Temple and Schur bounds for Fe₂Co as a sulfide-bridged triangle

Site 1 is Fe²⁺ (s = 2); site 2 is Fe³⁺ (s = 5/2); site 3 is Co²⁺ (s = 3/2). H = Σ J Sᵢ·Sⱼ over 3 bonds (model values, cm⁻¹):
J = 150 on 2–3
J = 120 on 1–3
J = 90 on 1–2
Bound E(S), the lowest energy of total spin S, and find the ground state's spin.

Bounds are rounded outwards (lower ones down, upper ones up), and the squared elements w and the terms of Schur's sum are rounded up. Errors and differences come from the printed numbers.

With S(…) summing spins, H is H₀ = 90 S₁·S₂ + 150 S(1,2)·S₃ plus V = −30 S₁·S₃. If S(1,2) has spin a, H₀ has Kambe's levels ε = −30 a(a+1) + 75 S(S+1) − 945. Also −30 S₁·S₃ ≥ −30×2×(3/2) = −90.

By Weyl, a sector's nth level is at least its nth ε − 90; ρ is this bound for n = 2. Its first Kambe state has ⟨H⟩ = η ≥ E, where each bond of V adds J × projection factors × the dot product of the groups it joins. V's squared elements w to other states follow from 6j symbols, and only nonzero ones are listed. Temple gives E ≥ η − Σw/(ρ − η) if η < ρ. The Schur complement gives E ≥ L if L < ρ and Σ w/(ε − 90 − L) ≤ η − L.

S = 1, 3 multiplets: a = 5/2 at ε = −1057.5, 3/2 at −907.5, 1/2 at −817.5.
  η = −1057.5 − 30×(12/35)×(−21/4) = −1003.5, and ρ = −997.5.
  To a = 3/2 at −907.5: w = 30²×54/25 = 1944
  Temple: E ≥ −1003.5 − 1944/6 ≥ −1327.5, worse than Weyl's −1147.5.
  Schur: L = −1044.7 works, as 1944/47.2 ≤ 41.19 ≤ 41.2.

S = 0, 1 multiplet: a = 3/2 at ε = −1057.5.
  η = −1057.5 − 30×(2/15)×(−15/4) = −1042.5, which is E.

S = 2, 4 multiplets: a = 7/2 at ε = −967.5, 5/2 at −757.5, 3/2 at −607.5, 1/2 at −517.5.
  η = −967.5 − 30×(26/63)×(−27/4) = −12375/14, between −883.93 and −883.92, and ρ = −847.5.
  To a = 5/2 at −757.5: w = 30²×108/49 < 1984
  Temple: E ≥ −883.93 − 1984/36.42 ≥ −938.5.
  Schur: L = −913.9 works, as 1984/66.4 ≤ 29.88 ≤ 29.97.

Diagonalization certifies −1022.34 ≤ E(1) ≤ −1022.33. Errors from that upper end, relative to η − E ≈ −1003.5 + 1022.33 = 18.83, with Schur and Ritz keeping the lowest Kambe states exactly:
  Weyl: ≥ −1147.5 (665%)
  Temple: ≥ −1327.5 (1621%)
  1 state: ≥ −1044.7 (119%), ≤ −1003.5 (100%)
  2 states: ≥ −1023.6 (6.7%), ≤ −1019.3 (16%)
With the true second level, about −928.26, in place of ρ, Temple's formula would give −1003.5 − 1944/75.24 ≈ −1029.3, an error of 37%.

For other spins Weyl gives E(3) ≥ −877.5 from a = 9/2, E(4) ≥ −277.5 from a = 9/2, E(5) ≥ 472.5 from a = 9/2, and no less for the rest. So S = 0 is lowest, by between −1022.34 + 1042.5 = 20.16 and −1022.33 + 1042.5 = 20.17 cm⁻¹.